Ground-state bootstrap of a Kerr oscillator with one-photon driving

A bosonic mode a has, with no cut-off on the number of quanta,
  H = a†²a² − 4a†a − 0.25(a† + a) − 0.25(a†²a + a†a²).
Bound its lowest eigenvalue E₀ on both sides.

Bounds, including derived ones, are rounded outwards (lower ones down, upper ones up). Widths and growth factors come from the printed numbers, and keep two significant digits.

Means are taken in a ground state, averaged over complex conjugation, so they are real. The equation of motion is
  [a, H] = 2a†a² − 0.5a†a − 0.25a² − 4a − 0.25
For y(m, n) = ⟨a†ᵐaⁿ⟩, stationarity is the recursion
  2(m − n) y(m + 1, n + 1) − 0.25(m − 2n) y(m + 1, n) − 0.25(2m − n) y(m, n + 1) + (m − n)(m + n − 5) y(m, n) + 0.25n² y(m, n − 1) − 0.25m² y(m − 1, n) = 0
Some of its first cases, as ⟨[O, H]⟩ = 0, are
  O = a: 2⟨a†a²⟩ − 0.25⟨a²⟩ − 0.5⟨a†a⟩ − 4⟨a⟩ − 0.25 = 0
  O = a²: 4⟨a†a³⟩ − 0.5⟨a³⟩ − ⟨a†a²⟩ − 6⟨a²⟩ − ⟨a⟩ = 0
  O = a†a²: 2⟨a†²a³⟩ − 0.75⟨a†²a²⟩ − 2⟨a†a²⟩ + 0.25⟨a²⟩ − ⟨a†a⟩ = 0
  O = a³: 6⟨a†a⁴⟩ − 0.75⟨a⁴⟩ − 1.5⟨a†a³⟩ − 6⟨a³⟩ − 2.25⟨a²⟩ = 0
No operator lowers the ground energy, so ⟨O†[H, O]⟩ ≥ 0:
  O = a: −2⟨a†²a²⟩ + 0.75⟨a†a²⟩ + 4⟨a†a⟩ + 0.25⟨a⟩ ≥ 0
  O = a†: 2⟨a†²a²⟩ − 0.75⟨a†a²⟩ − 1.25⟨a⟩ − 4 ≥ 0
  O = a†a: 0.25⟨a†a²⟩ + 0.25⟨a⟩ ≥ 0
  O = a²: −4⟨a†³a³⟩ + 1.5⟨a†²a³⟩ + 6⟨a†²a²⟩ + ⟨a†a²⟩ ≥ 0
  O = a†²: 4⟨a†³a³⟩ − 1.5⟨a†²a³⟩ + 18⟨a†²a²⟩ − 8⟨a†a²⟩ − 7⟨a⟩ − 12 ≥ 0

For a short certificate, H equals −8.23 + v†Gv, where the positive pivots of G's Gaussian elimination show that it is a sum of squares:
  v = (a², a†a, a, a†, 1), G = [0.042, 0, −0.1039, 0, 0.0976; 0, 0.958, 0.2472, −0.3933, −2.727; −0.1039, 0.2472, 0.3307, −0.0976, −0.9644; 0, −0.3933, −0.0976, 0.1653, 1.1077; 0.0976, −2.727, −0.9644, 1.1077, 8.0647], pivots ≈ 0.042, 0.96, 0.0099, 0.0023, 0.030
So E₀ ≥ −8.23.

By themselves, squares O†O with O above degree 2 add nothing, since their leading terms can't cancel. They count in the rows that impose both ⟨O†O⟩ ≥ 0 and ⟨O†[H, O]⟩ ≥ 0. The table has the least and greatest ⟨H⟩ that the constraints allow, for all O up to a degree, from exactly checked semidefinite duals. The width between them is relative to 1.60, the best upper bound's gain over the best coherent state, whose energy is about −6.550.

constraints | free moments | lower | upper | width | seconds
squares only | 8 | −8.162 | none | — | 0.02
both, degree 2 | 7 | −8.161 | −5.28 | 1.8 | 0.02
both, degree 3 | 10 | −8.1477 | −8.107 | 0.025 | 0.04
both, degree 4 | 13 | −8.14569800 | −8.145680 | 1.1×10⁻⁵ | 0.06
both, degree 5 | 16 | −8.14569800 | −8.14569799 | 6.3×10⁻⁹ | 0.1

A trial state with 70 oscillator states gives E₀ ≤ −8.14569799. With constraints left out at degree 4, and a looser tolerance that alone can cost up to 2×10⁻⁸, each bound's distance from the opposite end of the best interval, [−8.14569800, −8.14569799], grows by the factor in brackets:

restriction | lower | upper
O above degree 2 only annihilates | −8.1499 (×4.2×10⁵) | −6.40 (×97000)
O above degree 2 has at most one creation operator | −8.14592 (×22000) | −7.97 (×9800)
⟨O†[H, O]⟩ ≥ 0 only to degree 3, stationarity kept | −8.14569801 (×2.0) | −8.14481 (×49)
⟨O†O⟩ only to degree 3 | −8.145721 (×2300) | −8.1440 (×94)

With ⟨H⟩ at most the trial state's energy, the constraints bound other means, beside uncertified values.

mean of | certified at degree 4 | an optimum with squares only
a†a | [3.07493, 3.07494] | 3.07
a†²a² | [7.00129, 7.00130] | 6.95
a† + a | [3.06339, 3.06340] | 3.04
a†² + a² | [3.29107, 3.29108] | 3.18

The best coherent state, rounded to a = 1.6, gives E₀ ≤ −6.534. On the Fock states |1⟩, |2⟩, |3⟩, |4⟩, |5⟩,
  H = [−4, −0.5√2, 0, 0, 0; −0.5√2, −6, −0.75√3, 0, 0; 0, −0.75√3, −6, −2, 0; 0, 0, −2, −4, −1.25√5; 0, 0, 0, −1.25√5, 0],
and the vector (0.11, 0.65, 1, 0.63, 0.22) gives E₀ ≤ −8.115. The ratio ⟨a†²a²⟩/⟨a†a⟩² is in [0.7404, 0.7405], so the number distribution is narrower than Poisson's.